²⁰F in the d5/2–s1/2–d3/2 shell model with a surface delta force, spin 1

²⁰F is modelled as one proton and three neutrons outside an inert ¹⁶O core, in the finite basis of the orbits 0d5/2, 1s1/2 and 0d3/2 at ε = 0, 0.9 and 5.1 MeV. They interact only through the surface delta force −4πA δ(Ω₁₂), with all radial integrals set to 1 and A = 1 MeV. Bound E, the lowest of the 66 levels with spin I = 1.

Bounds are rounded outwards (lower ones down, upper ones up). Gaps come from the printed numbers.

Diagonal elements of the interaction V, in MeV:
d5/2–d5/2, J = 0…5: −3.00, −1.63, −0.69, −0.91, −0.29, −1.43
d5/2–s1/2, J = 2, 3: −0.80, −2.00 (T = 0) and −1.20, 0 (T = 1)
d5/2–d3/2, J = 1…4: −3.60, −1.43, −0.74, −1.43 (T = 0) and 0, −0.34, 0, −1.14 (T = 1)
s1/2–s1/2, J = 0, 1: −1.00, −1.00
s1/2–d3/2, J = 1, 2: −2.00, −1.20 (T = 0) and 0, −0.80 (T = 1)
d3/2–d3/2, J = 0…3: −2.00, −1.20, −0.40, −1.20
Between J = 0 pairs in d5/2, s1/2, d3/2, V ≈ [−3.00, −1.73, −2.45; −1.73, −1.00, −1.41; −2.45, −1.41, −2.00].

Average over all determinants of protons (d5/2)¹, neutrons (d5/2)³. Pair counts times means of the unrounded V, isospin 0 then 1, are 1.75·(−1.286) + 4.25·(−0.600) for d5/2–d5/2. With Σε = 0, this centroid, taken without regard to spin, is −4.80.

H is the sum over 6 pairs of V + (ε₁ + ε₂)/3, whose lowest eigenvalues, with their (J, T), are at least −5.095 (0, 1), −4.906 (1, 0), −3.051 (3, 0) and −2.594 (2, 1). So E ≥ 6·(−5.095) ≥ −30.57. By Yang's bound one pair state holds at most 4·22/(2·24) = 11/6 pairs, so filling the multiplets gives E ≥ (11/2)·(−5.095) + (1/2)·(−4.906) ≥ −30.48.

Minimizing ⟨H⟩ over two-body density matrices that obey necessary conditions gives a lower bound. Coupled to good angular momentum, the matrix has 63 entries, with ⟨I²⟩ = 2 (which fixes the spin only on average) and ⟨T²⟩ ≥ 2. D, Q and G require ⟨O†O⟩ ≥ 0 for O = aa, a†a† and a†a, and T1 and T2 require ⟨O†O + OO†⟩ ≥ 0 for a†a†a† and a†a†a, in blocks labelled by the rank and isospin of O. Where a row's optimum clearly violates a block not yet imposed, one is named. The last row gives up isospin averaging, to fix exactly Z = 1 valence proton.
conditions | blocks, largest size | E ≥ | gap | violated eigenvalue | time
D | 10, 5 | −23.52 | 234% | G(1, 0): −0.34 | 30 ms
DQ | 20, 5 | −23.52 | 234% | G(1, 0): −0.34 | 50 ms
DG | 22, 8 | −16.78 | 114% | T2(5/2, 1/2): −0.052 | 80 ms
DQG | 32, 8 | −16.78 | 114% | T2(5/2, 1/2): −0.052 | 90 ms
+T1 | 45, 22 | −16.78 | 114% | T2(5/2, 1/2): −0.052 | 0.2 s
+T2 | 60, 66 | −15.92 | 98% | – | 0.9 s
+sharp Z | 64, 130 | −12.95 | 45% | – | 25 s
From above, diagonalization (369 states, 50 ms) gives −10.41. So −12.95 ≤ E ≤ −10.41 MeV, with the lower bound from the +sharp Z row, whose own certificate isn't printed. Gaps to that upper bound are shares of 5.61 MeV, the trial state's gain below the centroid.

In the trial state, the DQG certificate's squares make up its gap of 6.37 MeV (D 54%, G 46%). Of its 12 G blocks, these matter most. Listed, from unrounded values, are the lowest eigenvalue at the DQ optimum, the MeV lost if the block is dropped, its squares' value in the trial state, and the main transitions in its leading square.
block | eigenvalue | loss | value | transitions
(1, 0) | −0.34 | 1.6 | 0.94 | 52% d3/2→d5/2, 28% d3/2→d3/2, 13% s1/2→s1/2
(3, 0) | −0.23 | 0.70 | 1.62 | 67% d5/2→d5/2, 13% s1/2→d5/2, 11% d5/2→s1/2
(2, 0) | −0.25 | 0.10 | 0.37 | 72% d3/2→s1/2, 12% s1/2→d3/2, 9% s1/2→d5/2

The orbits' occupations (uncertified), and the number of pairs in the fullest J = 0 isotriplet:
optimum | d5/2 | s1/2 | d3/2 | pairs
DQ | 2.74 | 0.75 | 0.51 | 4.00
DQG | 2.77 | 0.83 | 0.40 | 1.12
+T1 | 2.77 | 0.83 | 0.40 | 1.12
+T2 | 2.74 | 0.86 | 0.40 | 1.37
diagonalization | 2.91 | 0.83 | 0.26 | 0.35

The lowest level of each of these spins, with the same H, has these two lower bounds and upper bound:
I | DQG | +T2, proton number fixed exactly | E ≤
0 | −16.91 | −12.70 | −9.12
1 | −16.78 | −12.95 | −10.41
2 | −16.22 | −12.86 | −10.76
3 | −15.29 | −12.28 | −10.40
4 | −14.03 | −11.28 | −10.00
5 | −12.39 | −9.83 | −8.58
6 | −10.32 | −7.84 | −6.18
These figures can't order I = 0, 1, 3 or 4 against I = 2. Above the I = 2 level, I = 5 lies at 0.93 to 4.28 and I = 6 lies at 2.92 to 6.68 MeV.